Completing the square for Li₂H₆¹¹⁺ as an eclipsed trigonal dumbbell

Nucleus 1 (charge 3) is at (0,0,0.36); nucleus 2 (charge 3) is at (0,0,−0.36); nuclei 3–5 (charge 1) are at height z = 0.72, 0.36 from the z axis, at azimuths 0°, 120° and 240°; nuclei 6–8 (charge 1) are at height z = −0.72, 0.36 from the z axis, at azimuths 0°, 120° and 240°. They are held fixed. An electron in ℝ³, at distances r₁, …, r₈ from them, has H = −½Δ − 3/r₁ − 3/r₂ − 1/r₃ − … − 1/r₈ in atomic units. We bound its ground energy E from below by an inequality that holds point by point.

Bounds are rounded outwards (lower ones down, upper ones up). Gaps, and the percentages of them closed, come from the printed numbers.

For any real vector field F, ‖∇ψ + Fψ‖² ≥ 0 shows that E is at least the infimum of W = V + ½div F − ½|F|², V being H's potential. With unit vectors uᵢ pointing away from the nuclei, div uᵢ = 2/rᵢ. So F = 3u₁ + 3u₂ + u₃ + u₄ + u₅ + u₆ + u₇ + u₈ cancels V exactly, but reaches |F| = 12 far away and proves only E ≥ −72.

The point group D₃h makes the sites within {1,2} and {3–8} equivalent. The distances are
site | to 1 | to 2 | to 3 | to 4 | to 5 | to 6 | to 7 | to 8
1 | 0 | 0.72 | 0.509 | 0.509 | 0.509 | 1.14 | 1.14 | 1.14
3 | 0.509 | 1.14 | 0 | 0.624 | 0.624 | 1.44 | 1.57 | 1.57

Keep those cusps but let F = Σ fᵢuᵢ weaken with tᵢ = rᵢ/(rᵢ + 0.8). Then V + ½div F = Σ [(fᵢ − Zᵢ)/rᵢ + ½uᵢ·∇fᵢ], Zᵢ being the charges. Tuning the coefficients, and then searching among round ones nearby, gives
f₁ = 3 − 2.5t₁ + 6t₁t₂ − 2t₁(t₃+t₄+t₅) + 2.5t₁(t₆+t₇+t₈),
f₃ = 1 − 2.5t₃ − 4.5t₃² + t₃t₁ − 0.5t₃t₂ + 1.5t₃(t₄+t₅) + 1.5t₃t₆ − 0.5t₃(t₇+t₈),
and the others by symmetry. Far away every t is 1, so Σ fᵢ = 2×8 + 6×(−2) = 4 and W = −8. At some nearer points, in floating point, with W from the two rounded columns before it:
point | all tᵢ | all fᵢ | V + ½div F | ½F² | W
centroid | 0.31 0.31 0.50 0.50 0.50 0.50 0.50 0.50 | 3.04 3.04 −0.43 −0.43 −0.43 −0.43 −0.43 −0.43 | −15.220 | 0.000 | −15.220
midway 1–3 | 0.24 0.53 0.24 0.39 0.39 0.61 0.63 0.63 | 3.81 1.80 0.48 −0.17 −0.17 −0.84 −0.74 −0.74 | −11.768 | 4.423 | −16.191
midway 3–4 | 0.33 0.58 0.28 0.28 0.40 0.65 0.65 0.66 | 4.31 1.85 0.33 0.33 −0.24 −0.92 −0.92 −0.83 | −10.601 | 6.248 | −16.849
midway 1–6 | 0.42 0.24 0.53 0.56 0.56 0.42 0.47 0.47 | 2.60 3.34 −0.48 −0.58 −0.58 −0.11 −0.41 −0.41 | −14.046 | 3.347 | −17.393
midway 3–6 | 0.39 0.39 0.47 0.54 0.54 0.47 0.54 0.54 | 3.24 3.24 −0.25 −0.59 −0.59 −0.25 −0.59 −0.59 | −12.471 | 5.282 | −17.753
At a nucleus W stays finite, but can depend on the direction of approach: −18.54 ± 0.09 at 1 and −15.30 ± 2.58 at 3. The lowest value that a search finds is −18.63, at nucleus 1. Points prove nothing between them, so interval arithmetic covers space, up to symmetry, with about 20000 boxes, and proves W ≥ −18.7 in all of them and beyond. Hence E ≥ −18.7.

W is concave in the coefficients, so tuning them is a convex problem. The proved floors below come from unrounded coefficients, tuned with a penalty on their size and a margin far away to spare boxes; the last column is the optimum without those, on sample points and uncertified. If ten million boxes give no proof, the penalty is raised, and the table counts only the last try. Gaps are measured from the top of −17.536 ≤ E ≤ −17.519, which 17 Sturmian shells give in 2.1 s.
terms in fᵢ | coefficients | E ≥ | gap/(−E) | boxes | time | optimum
tᵢ | 2 | −23.4 | 34% | 2000 | 0.2 s | −23.3
up to tᵢ² | 4 | −19.2 | 9.6% | 100000 | 0.8 s | −19.2
up to tᵢ⁴ | 8 | −19 | 8.5% | 200000 | 0.8 s | −18.9
up to tᵢ², tᵢtⱼ | 12 | −18.03 | 2.9% | 600000 | 5.1 s | −18.02
up to tᵢ³, tᵢtⱼ | 14 | −17.75 | 1.3% | 4000000 | 29 s | −17.73
up to tᵢ⁴, tᵢtⱼ, tᵢ²tⱼ, tᵢtⱼ² | 32 | −17.66 | 0.80% | 6000000 | 44 s | −17.55

From the optimum −19.2, two more powers of tᵢ close 18% of the gap, and the products tᵢtⱼ instead close 70%. Leaving out one product and its symmetric partners lowers the optimum −18.02 to −18.34 for t₁t₆ (1.14 apart) and −18.32 for t₁t₂ (0.72 apart), but widens the fourth row's optimal gap by under a fifth for t₁t₃ (0.509 apart), t₃t₄ (0.624 apart), t₃t₆ (1.44 apart) or t₃t₇ (1.57 apart).